LiH₂⁴⁺ as an isosceles triangle with an apex of 90°: a lower bound from the local energy of a combination of Slater functions

An electron moves around these fixed nuclei, with positions (x, y, z) in bohr:
  1: charge 3 at (−0.029, 0, 0)
  2: charge 1 at (0.395, 0.424, 0)
  3: charge 1 at (0.395, −0.424, 0)
E is the ground-state energy. In atomic units, without the constant repulsion between the nuclei, H = −∇²/2 + V, where V is the sum over the nuclei of −(charge)/(distance from the nucleus). Write Δ for ∇².
A variational calculation with many Gaussians gives E ≈ −7.763 (computed). The task is to prove a lower bound without a basis set.

Terms that are alike share a coefficient, and are written as sums:
  Σ is over all the nuclei
  Σ_A is over nucleus 1
  Σ_B is over nuclei 2 and 3
  Σ_K is over the pairs (1, 2) and (1, 3), 0.60 apart
  Σ_L is over the pair (2, 3), 0.85 apart
Inside a sum, a is the electron's distance from the first nucleus and b from the second. So |∇a| = 1 and Δa = 2/a, and c = ∇a·∇b is the cosine of the angle between the directions to the two nuclei. Also r² = x² + y² + z².

For a positive function P, which may have cusps but no kink across a surface, the local energy of φ = P is
  W = Hφ/φ = V − ΔP/(2P).
For any state ψ, integration by parts gives ⟨ψ|H − W|ψ⟩ = ∫|∇ψ − ψ∇φ/φ|²/2 ≥ 0, so E ≥ inf W (Barta's inequality). If P is a linear combination of fixed functions, W ≥ a given bound is one linear constraint on the coefficients for each point, so the best bound comes from linear programs, and needs no integrals. Only a few constraints are active. Adding a multiple of f to P changes W at the rate ((V − W)f − Δf/2)/P. The sum of these rates, weighted by the active constraints' Lagrange multipliers, is the rate at which the best bound starts to change, so it gives the coefficient's sign. The exception is an f that outgrows P far away, as a negative coefficient would then make P negative. Limits are for ε → 0⁺. Where W diverges, the constraint is that its leading coefficient is not negative, and the rates are those of that coefficient. The rates use the printed coefficients. Multipliers and optimized values are only computed. The multipliers add up to 1, apart from those where W diverges, and negligible ones are left out. “Proved” means that P > 0 and W ≥ the bound were verified for all configurations by interval arithmetic on boxes, with 1/r as a coordinate far away, and with each pole bounded through its coefficient. Proved bounds are rounded down, and the gaps and their percentages come from the bounds and E as printed.

Far away, W tends to −k²/2 if P falls off as exp(−kr), so the bound can only approach E if k ≤ √(−2E) ≈ 3.94. Start with equal orbitals on all the nuclei, P = Σ(exp(−3.6a)). At a nucleus, W has a pole with coefficient 3.6/P minus the charge. For one nucleus of each kind:
  nucleus 1: P ≈ 1.231, coefficient −0.076
  nucleus 2: P ≈ 1.163, coefficient 2.095
A negative pole leaves W unbounded below, so this gives no bound.

Each new term comes from a scan of simple ones, with exponents and constants sized from the variational calculation. Every candidate in turn is added, with all the coefficients roughly optimized, and is set aside if that fails or makes them very large. One of the rest is picked by how close its bound comes to the computed E, with a penalty for a long formula. The other candidates shown are sampled afterwards, favouring those that gain, but leaving out any that beat it or nearly tie. Pairs of the candidates shown are tried too, though some may be skipped. A pair is kept only if it looks clearly better than those tried that include the term picked and have no tiny coefficient. The search also tries dropping a term that it added earlier. These tries are reported only when they are adopted.

Round 1. About 80 candidates are tried for a term βf, including these:
  f = x exp(−3.6√(0.2 + r²))/(0.2 + r²), Δf = (−18x/((0.2 + r²)√(0.2 + r²)) − 10x/(0.2 + r²)² + 12.96r²x/(0.2 + r²)² + 18r²x/((0.2 + r²)²√(0.2 + r²)) + 8r²x/(0.2 + r²)³) exp(−3.6√(0.2 + r²)).
  f = Σ_B(a² exp(−10a)), Δf = Σ_B((6 − 60a + 100a²) exp(−10a)).
  f = Σ_K(exp(−3.6a)/(1 + b)), Δf = Σ_K((−7.2/(a(1 + b)) + 12.96/(1 + b) − 2/(b(1 + b)²) + 7.2c/(1 + b)² + 2/(1 + b)³) exp(−3.6a)).
  f = x exp(−3.6√(0.5 + r²))/(0.5 + r²), Δf = (−18x/((0.5 + r²)√(0.5 + r²)) − 10x/(0.5 + r²)² + 12.96r²x/(0.5 + r²)² + 18r²x/((0.5 + r²)²√(0.5 + r²)) + 8r²x/(0.5 + r²)³) exp(−3.6√(0.5 + r²)).
  f = Σ_A(exp(−3.6a)), Δf = Σ_A((12.96 − 7.2/a) exp(−3.6a)).
With all the coefficients optimized again:
  f | best β | bound
  x exp(−3.6√(0.2 + r²))/(0.2 + r²) | 1.1 | −17.7
  Σ_B(a² exp(−10a)) | −20 | −11.4
  Σ_K(exp(−3.6a)/(1 + b)) | 3.0 | −9.2
  x exp(−3.6√(0.5 + r²))/(0.5 + r²) | no bound
  Σ_A(exp(−3.6a)) | 5.4 | −9.8
Keep Σ_K(exp(−3.6a)/(1 + b)), so that P = Σ(exp(−3.6a)) + β Σ_K(exp(−3.6a)/(1 + b)).
With β = 3, E ≥ −9.18 is proved, which leaves a gap of 1.4 to the computed E.
At the optimum, the active constraint is:
  (1) (0.45, 0, 0.16), 0.46 from nuclei 2 and 3: multiplier 1

Round 2. About 80 candidates are tried for a term γf, including these:
  f = Σ_K(exp(−1.8a − 1.8b)), Δf = Σ_K((−3.6/a − 3.6/b + 6.48(1 + c)) exp(−1.8a − 1.8b)).
  f = Σ_K((a + b) exp(−1.8a − 1.8b)), Δf = Σ_K((2/a − 3.6(a + b)/a + 2/b − 3.6(a + b)/b − 7.2(1 + c) + 6.48(1 + c)(a + b)) exp(−1.8a − 1.8b)). It outgrows P far away, so γ ≥ 0.
  f = Σ_K(ab exp(−3a − 3b)), Δf = Σ_K((2a/b + 2b/a − 6a(2 + c) − 6b(2 + c) + 2c + 18ab(1 + c)) exp(−3a − 3b)).
  f = Σ_K((b² − a²) exp(−6b)), Δf = Σ_K((12a²/b − 36b − 36a² + 24ac + 36b²) exp(−6b)).
With all the coefficients optimized again:
  f | rate at (1) | best γ | bound
  Σ_K(exp(−1.8a − 1.8b)) | 0.69 | 1.7 | −8.62
  Σ_K((a + b) exp(−1.8a − 1.8b)) | 0.74 | 3.1 | −8.61
  Σ_K(ab exp(−3a − 3b)) | 0.13 | 8.9 | −8.38
  Σ_K((b² − a²) exp(−6b)) | 0.47 | 1.0 | −8.85
Keep Σ_K(ab exp(−3a − 3b)), so that P = Σ(exp(−3.6a)) + β Σ_K(exp(−3.6a)/(1 + b)) + γ Σ_K(ab exp(−3a − 3b)).
With γ = 9 and β = 3, E ≥ −8.4 is proved, which leaves a gap of 0.64.
At the optimum, the active constraints are:
  (1) (−0.12, 0, 1.26), 1.3 from nucleus 1: multiplier 0.7
  (2) (0.33, 0, 0), 0.36 from nucleus 1: multiplier 0.3

Round 3. About 80 candidates are tried for a term δf, including these:
  f = Σ_L((a + b)² exp(−1.8a − 1.8b)), Δf = Σ_L((4(a + b)/a − 3.6(a + b)²/a + 4(a + b)/b − 3.6(a + b)²/b + 4(1 + c) − 14.4(1 + c)(a + b) + 6.48(1 + c)(a + b)²) exp(−1.8a − 1.8b)). It outgrows P far away, so δ ≥ 0.
  f = Σ_K((a + b)² exp(−1.8a − 1.8b)), Δf = Σ_K((4(a + b)/a − 3.6(a + b)²/a + 4(a + b)/b − 3.6(a + b)²/b + 4(1 + c) − 14.4(1 + c)(a + b) + 6.48(1 + c)(a + b)²) exp(−1.8a − 1.8b)). It outgrows P far away, so δ ≥ 0.
  f = Σ_L(ab exp(−1.8a − 1.8b)), Δf = Σ_L((2a/b + 2b/a − 3.6a(2 + c) − 3.6b(2 + c) + 2c + 6.48ab(1 + c)) exp(−1.8a − 1.8b)). It outgrows P far away, so δ ≥ 0.
  f = Σ_A(a² exp(−3.6a)), Δf = Σ_A((6 − 21.6a + 12.96a²) exp(−3.6a)). It outgrows P far away, so δ ≥ 0.
With all the coefficients optimized again:
  f | rates at (1), (2) | weighted sum | best δ | bound
  Σ_L((a + b)² exp(−1.8a − 1.8b)) | 3.6, −0.52 | 2.4 | 0.39 | −8.16
  Σ_K((a + b)² exp(−1.8a − 1.8b)) | 8.9, −0.88 | 6.0 | 0.14 | −8.10
  Σ_L(ab exp(−1.8a − 1.8b)) | 0.91, −0.032 | 0.63 | 1.7 | −8.13
  Σ_A(a² exp(−3.6a)) | 1.4, −0.073 | 0.96 | 0.72 | −8.13
Keep Σ_K((a + b)² exp(−1.8a − 1.8b)), so that P = Σ(exp(−3.6a)) + β Σ_K(exp(−3.6a)/(1 + b)) + γ Σ_K(ab exp(−3a − 3b)) + δ Σ_K((a + b)² exp(−1.8a − 1.8b)).
With δ = 0.14, γ = 17.4 and β = 5.8, E ≥ −8.1 is proved, which leaves a gap of 0.34.
At the optimum, the active constraints are:
  (1) (−0.24, 0, 0), 0.21 from nucleus 1: multiplier 0.47
  (2) (−0.73, 0, 0), 0.70 from nucleus 1: multiplier 0.28
  (3) (0.41, 0, 0), 0.42 from nuclei 2 and 3: multiplier 0.23
  (4) (0.36, 0.34, 0), 0.091 from nucleus 2: multiplier 0.02

Round 4. So far k = 3.6. Try other values in P = Σ(exp(−ka)) + β Σ_K(exp(−ka)/(1 + b)) + γ Σ_K(ab exp(−3a − 3b)) + δ Σ_K((a + b)² exp(−0.5ka − 0.5kb)), optimizing the coefficients for each:
  k = 2.8: −8.93
  k = 3.1: −8.46
  k = 3.4: −8.12
  k = 3.6: −8.10
  k = 3.7: −8.13
  k = 3.9: −8.23
So k stays at 3.6.

Round 5. About 80 candidates are tried for a term ηf, including these:
  f = x² exp(−3.6√(0.2 + r²))/(0.2 + r²), Δf = (2/(0.2 + r²) − 25.2x²/((0.2 + r²)√(0.2 + r²)) − 14x²/(0.2 + r²)² + 12.96r²x²/(0.2 + r²)² + 18r²x²/((0.2 + r²)²√(0.2 + r²)) + 8r²x²/(0.2 + r²)³) exp(−3.6√(0.2 + r²)).
  f = Σ_K((a² − b²) exp(−6a)), Δf = Σ_K((−36a + 12b²/a + 36a² − 36b² + 24bc) exp(−6a)).
  f = Σ_K(exp(−3.6b)/(0.5 + a)), Δf = Σ_K((−7.2/(b(0.5 + a)) + 12.96/(0.5 + a) − 2/(a(0.5 + a)²) + 7.2c/(0.5 + a)² + 2/(0.5 + a)³) exp(−3.6b)).
  f = Σ_B(a exp(−6a)), Δf = Σ_B((2/a − 24 + 36a) exp(−6a)).
  f = Σ_L(b exp(−3.6a) + a exp(−3.6b)), Δf = Σ_L((2/b − 7.2b/a + 12.96b − 7.2c) exp(−3.6a) + (2/a − 7.2a/b + 12.96a − 7.2c) exp(−3.6b)).
  f = Σ_K((b − a) exp(−3.6b)), Δf = Σ_K((−2/a + 2/b − 14.4 + 7.2a/b − 12.96a + 12.96b + 7.2c) exp(−3.6b)).
  f = Σ_K(a exp(−3.6b)), Δf = Σ_K((2/a − 7.2a/b + 12.96a − 7.2c) exp(−3.6b)).
With all the coefficients optimized again:
  f | rates at (1), (2), (3), (4) | weighted sum | best η | bound
  x² exp(−3.6√(0.2 + r²))/(0.2 + r²) | 0.15, 0.42, 0.28, 0.0095 | 0.25 | 0.17 | −8.07
  Σ_K((a² − b²) exp(−6a)) | −0.84, 0.084, 0.25, 0.15 | −0.31 | −0.078 | −8.08
  Σ_K(exp(−3.6b)/(0.5 + a)) | −0.45, −0.12, −0.047, 7.1 | −0.11 | no gain (meaning under about 1% of what is left to gain)
  Σ_B(a exp(−6a)) | −0.050, −0.018, 0.030, −0.38 | −0.029 | −0.22 | −8.09
  Σ_L(b exp(−3.6a) + a exp(−3.6b)) | −0.25, 0.011, −1.0, 3.3 | −0.28 | −0.43 | −8.03
  Σ_K((b − a) exp(−3.6b)) | −0.056, 0.0063, 0.52, −3.4 | 0.027 | no gain
  Σ_K(a exp(−3.6b)) | −0.13, 0.040, −0.42, 1.7 | −0.11 | −0.43 | −8.07
Keep Σ_L(b exp(−3.6a) + a exp(−3.6b)), so that P = Σ(exp(−3.6a)) + β Σ_K(exp(−3.6a)/(1 + b)) + γ Σ_K(ab exp(−3a − 3b)) + δ Σ_K((a + b)² exp(−1.8a − 1.8b)) + η Σ_L(b exp(−3.6a) + a exp(−3.6b)).
With η = −0.43, δ = 0.12, γ = 11 and β = 3.8, E ≥ −8.04 is proved, which leaves a gap of 0.28.
At the optimum, the active constraints are:
  (1) (−0.2, 0, 0.21), 0.27 from nucleus 1: multiplier 0.84
  (2) (−0.65, 0, 0), 0.62 from nucleus 1: multiplier 0.12
  (3) (0.66, 1.35, 0), 0.96 from nucleus 2: multiplier 0.03
  (4) (0.31, 0.45, 0), 0.089 from nucleus 2: multiplier 0.01

Round 6. About 80 candidates are tried for a term ζf, including these:
  f = Σ_K((a − b) exp(−3.6a)), Δf = Σ_K((2/a − 2/b − 14.4 + 7.2b/a + 12.96a − 12.96b + 7.2c) exp(−3.6a)).
  f = Σ_L(exp(−1.8a − 1.8b)), Δf = Σ_L((−3.6/a − 3.6/b + 6.48(1 + c)) exp(−1.8a − 1.8b)).
  f = Σ_K(a² exp(−3.6b)), Δf = Σ_K((6 − 7.2a²/b + 12.96a² − 14.4ac) exp(−3.6b)).
  f = Σ_A(a² exp(−3.6a)).
  f = Σ_B(a exp(−3.6a)), Δf = Σ_B((2/a − 14.4 + 12.96a) exp(−3.6a)).
  f = Σ_L(b² exp(−3.6a) + a² exp(−3.6b)), Δf = Σ_L((6 − 7.2b²/a + 12.96b² − 14.4bc) exp(−3.6a) + (6 − 7.2a²/b + 12.96a² − 14.4ac) exp(−3.6b)).
  f = Σ_K(b² exp(−3.6a)), Δf = Σ_K((6 − 7.2b²/a + 12.96b² − 14.4bc) exp(−3.6a)).
With all the coefficients optimized again:
  f | rates at (1), (2), (3), (4) | weighted sum | best ζ | bound
  Σ_K((a − b) exp(−3.6a)) | −0.61, −0.29, 0.054, 1.1 | −0.53 | −0.047 | −8.019
  Σ_L(exp(−1.8a − 1.8b)) | −0.15, −0.026, 0.12, 0.93 | −0.12 | −0.53 | −7.972
  Σ_K(a² exp(−3.6b)) | −0.12, 0.024, 7.6, 1.5 | 0.15 | no gain
  Σ_A(a² exp(−3.6a)) | −0.16, 0.30, 0.75, −0.18 | −0.078 | −0.20 | −8.021
  Σ_B(a exp(−3.6a)) | −0.19, 0.034, 2.7, −2.8 | −0.10 | −0.72 | −7.999
  Σ_L(b² exp(−3.6a) + a² exp(−3.6b)) | −0.29, 0.026, 9.8, 8.5 | 0.14 | 0.080 | −8.023
  Σ_K(b² exp(−3.6a)) | 0.49, 1.9, 1.2, −0.79 | 0.67 | 0.050 | −8.016
Keep Σ_L(exp(−1.8a − 1.8b)), so that P = Σ(exp(−3.6a)) + β Σ_K(exp(−3.6a)/(1 + b)) + γ Σ_K(ab exp(−3a − 3b)) + δ Σ_K((a + b)² exp(−1.8a − 1.8b)) + η Σ_L(b exp(−3.6a) + a exp(−3.6b)) + ζ Σ_L(exp(−1.8a − 1.8b)).
With ζ = −0.53, η = −0.4, δ = 0.113, γ = 10.9 and β = 3.2, E ≥ −7.98 is proved, which leaves a gap of 0.22.

So far, P = Σ(exp(−3.6a)) + 3.2 Σ_K(exp(−3.6a)/(1 + b)) + 10.9 Σ_K(ab exp(−3a − 3b)) + 0.113 Σ_K((a + b)² exp(−1.8a − 1.8b)) − 0.4 Σ_L(b exp(−3.6a) + a exp(−3.6b)) − 0.53 Σ_L(exp(−1.8a − 1.8b))
gives E ≥ −7.98. The gap is 2.8% of the binding energy, −E.

The search went further. Those steps are left out, as each gained little or was not proved, but they did lead to a better bound. The best one proved is E ≥ −7.95, which leaves a gap of 0.19, and comes from
  P = Σ(exp(−3.6a)) + 3.2 Σ_K(exp(−3.6a)/(1 + b)) + 10.8 Σ_K(ab exp(−3a − 3b)) + 0.115 Σ_K((a + b)² exp(−1.8a − 1.8b)) − 0.4 Σ_L(b exp(−3.6a) + a exp(−3.6b)) − 0.53 Σ_L(exp(−1.8a − 1.8b)) − 0.15y² exp(−3.6√(0.2 + r²))/(0.2 + r²).